Handy–Bessis bounds for the potential −1/r + 0.25r⁶ (five dimensions, ℓ = 2)

A particle in five dimensions has H = p² + V(r), with V = −1/r + 0.25r⁶ and ħ = 2m = 1. Its angular momentum is ℓ = 2. Bound the lowest level of this sector, E₀.

Bounds, including derived ones, are rounded outwards (lower ones down, upper ones up). Widths and widening factors come from the printed numbers.

The reduced radial function u obeys −u″ + Uu = Eu, with U = 12r⁻² − r⁻¹ + 0.25r⁶, and vanishes at the origin like r⁴. The lowest state has no node, so μₜ = ∫rᵗ Gu dr, with G = r⁴, are the moments of a positive measure. For a test function Gh, (H − E)Gh = GR with
  R = −h″ − 8r⁻¹h′ + (0.25r⁶ − r⁻¹ − E)h.
At E = E₀, ∫GRu dr = 0. Taking h = rᵗ gives
  0.25μₜ₊₆ − Eμₜ − μₜ₋₁ − t(t + 7)μₜ₋₂ = 0
With μ₀ = 1, in terms of E, μ₁, μ₋₁, μ₂ and μ₃,
  μ₆ = 4E + 4μ₋₁
  μ₇ = 4 + 4Eμ₁ + 32μ₋₁
  μ₈ = 72 + 4μ₁ + 4Eμ₂
  μ₉ = 120μ₁ + 4μ₂ + 4Eμ₃

Their Hankel matrix must be positive, also when weighted by r⁻¹. For instance,
  μ₄μ₆ − μ₅² = 4Eμ₄ + 4μ₄μ₋₁ − μ₅² ≥ 0
  μ₅μ₇ − μ₆² = −16E² + 4μ₅ − 32Eμ₋₁ + 4Eμ₁μ₅ + 32μ₅μ₋₁ − 16μ₋₁² ≥ 0
Where that fails, some h has R > 0, which the integral above forbids at E₀. At E = 9,
  h = r² − 4.5r + 5.2
  h′ = 2r − 4.5
  h″ = 2
  R = 0.25r⁸ − 1.125r⁷ + 1.3r⁶ − 9r² + 39.5r − 60.3 + 30.8r⁻¹
R is positive for r > 0, with minimum 0.73 at r ≈ 1.22. As h > 0 too, the local energy E + R/h exceeds E, and E₀ > 9 (Barta).
At E = 17,
  h = r⁴ − 6r³ + 10r² + 0.8r − 9.6
  h′ = 4r³ − 18r² + 20r + 0.8
  h″ = 12r² − 36r + 20
  R = 0.25r¹⁰ − 1.5r⁹ + 2.5r⁸ + 0.2r⁷ − 2.4r⁶ − 17r⁴ + 101r³ − 208r² + 156.4r − 17.6 + 3.2r⁻¹
R is positive for r > 0, with minimum 0.19 at r ≈ 1.80. Here h changes sign at r ≈ 2.00. Kept only where h < 0, so that hR < 0, the test function is a trial state of energy below E, so E₀ < 17.
The table has the best bounds found as more moments are used, each with an exactly checked h. Diagonalization guides the search for E. The interval's width is relative to the first excitation energy in this sector, E₁ − E₀ ≈ 11.6.

moments up to | matrix size | E₀ | width | seconds
r⁶ | 4 | none | — | 0.02
r⁸ | 5 | ≥ 10.0 | — | 0.03
r¹⁰ | 6 | [11.5, 15.7] | 0.36 | 0.04
r¹² | 7 | [12.35, 12.87] | 0.045 | 0.05
r¹⁴ | 8 | [12.566, 12.665] | 0.0085 | 0.06
r¹⁶ | 9 | [12.607, 12.629] | 0.0019 | 0.07
r²⁰ | 11 | [12.61596, 12.6169] | 8.1×10⁻⁵ | 0.1
r²⁴ | 13 | [12.616228, 12.616270] | 3.6×10⁻⁶ | 0.2
r²⁸ | 15 | [12.6162362, 12.6162381] | 1.6×10⁻⁷ | 0.2

With moments up to r¹²: leaving out the matrix weighted by r⁻¹ widens the interval to [7.3, 23.6], by a factor of 31. Any positive factor may multiply both the measure and the test function, which changes the recursion. With moments up to r¹², and factors scaled to the diagonalized state's size:

factor | E₀ | width
exp(−1.3r) | [12.45, 12.96] | 0.044
exp(−3r) | [12.27, 12.84] | 0.049
exp(−10r) | [9.0, 21.5] | 1.1
exp(−0.5r²) | [12.50, 12.69] | 0.016
exp(−r²) | [12.582, 12.71] | 0.011
exp(−3r²) | [−6.1, 15.7] | 1.9

With the factor exp(−r²),
  R = −h″ + (4r − 8r⁻¹)h′ + (0.25r⁶ − 4r² + 18 − r⁻¹ − E)h
  0.25μₜ₊₆ − 4μₜ₊₂ + [2(2t + 9) − E]μₜ − μₜ₋₁ − t(t + 7)μₜ₋₂ = 0
At E = 12.57,
  h = r⁶ − 6r⁵ + 13.6r⁴ − 17.4r³ + 15r² − 6.57r + 8.3
  h′ = 6r⁵ − 30r⁴ + 54.4r³ − 52.2r² + 30r − 6.57
  h″ = 30r⁴ − 120r³ + 163.2r² − 104.4r + 30
  R = 0.25r¹² − 1.5r¹¹ + 3.4r¹⁰ − 4.35r⁹ − 0.25r⁸ + 22.3575r⁷ − 22.895r⁶ − 83.98r⁵ + 159.448r⁴ + 69.398r³ − 412.75r² + 445.0449r − 218.361 + 44.26r⁻¹
R is positive for r > 0, with minimum 0.033 at r ≈ 1.56. Also h > 0, so E₀ > 12.57.
At E = 12.74,
  h = r⁶ − 11r⁵ + 46r⁴ − 92r³ + 96.5r² − 54.2r + 4.3
  h′ = 6r⁵ − 55r⁴ + 184r³ − 276r² + 193r − 54.2
  h″ = 30r⁴ − 220r³ + 552r² − 552r + 193
  R = 0.25r¹² − 2.75r¹¹ + 11.5r¹⁰ − 23r⁹ + 20.125r⁸ + 30.45r⁷ − 153.665r⁶ + 89.14r⁵ + 524.96r⁴ − 757.12r³ − 669.61r² + 2161.608r − 1660.182 + 429.3r⁻¹
R is positive for r > 0, with minimum 0.036 at r ≈ 1.37. Here h changes sign at r ≈ 0.0936 and 2.42, so E₀ < 12.74.

moments up to | E₀ with this factor | width | seconds
r⁶ | none | — | 0.02
r⁸ | [11.0, 13.5] | 0.22 | 0.04
r¹⁰ | [12.33, 12.97] | 0.055 | 0.04
r¹² | [12.582, 12.71] | 0.011 | 0.05
r¹⁴ | [12.596, 12.6198] | 0.0021 | 0.06
r¹⁶ | [12.6152, 12.6198] | 4.0×10⁻⁴ | 0.08
r²⁰ | [12.61612, 12.61629] | 1.5×10⁻⁵ | 0.1
r²⁴ | [12.6162316, 12.6162377] | 5.3×10⁻⁷ | 0.2
r²⁸ | [12.6162365, 12.6162368] | 2.6×10⁻⁸ | 0.3

E₀ is concave in the coefficient of r⁶ in V, with slope ⟨r⁶⟩. The same method gives E₀ ≥ 12.348244 at 0.23 and E₀ ≥ 12.868672 at 0.27. The chords to E₀ ≤ 12.6162368 at 0.25 put ⟨r⁶⟩ in [12.62, 13.40], and diagonalization gives 12.99.

Let E* be the lowest level for ℓ = 3. With test functions r⁵ exp(−r²) h,
  R = −h″ + (4r − 10r⁻¹)h′ + (0.25r⁶ − 4r² + 22 − r⁻¹ − E)h
  0.25μₜ₊₆ − 4μₜ₊₂ + [2(2t + 11) − E]μₜ − μₜ₋₁ − t(t + 9)μₜ₋₂ = 0
  μ₆ = −88 + 4E + 4μ₋₁ + 16μ₂
  μ₇ = 4 − 104μ₁ + 4Eμ₁ + 40μ₋₁ + 16μ₃
  μ₈ = 88 + 4μ₁ − 120μ₂ + 4Eμ₂ + 16μ₄
At E = 16.8,
  h = r⁴ − 6.4r³ + 14r² − 13.02r + 6.3
  h′ = 4r³ − 19.2r² + 28r − 13.02
  h″ = 12r² − 38.4r + 28
  R = 0.25r¹⁰ − 1.6r⁹ + 3.5r⁸ − 3.255r⁷ − 2.425r⁶ + 25.6r⁵ − 34.8r⁴ − 59r³ + 114r² + 96.616r − 262.22 + 123.9r⁻¹
R is positive for r > 0, with minimum 0.025 at r ≈ 1.76. Also h > 0, so E* > 16.8.
At E = 17.8,
  h = r² − 2.5r + 0.4
  h′ = 2r − 2.5
  h″ = 2
  R = 0.25r⁸ − 0.625r⁷ + 0.1r⁶ − 4r⁴ + 10r³ + 10.6r² − 21.5r − 17.82 + 24.6r⁻¹
R is positive for r > 0, with minimum 0.20 at r ≈ 1.27. Here h changes sign at r ≈ 0.172 and 2.33, so E* < 17.8.
Moments up to r²⁸ put E* in [17.0107624, 17.0107627], and E* − E₀ in [4.3945256, 4.3945262].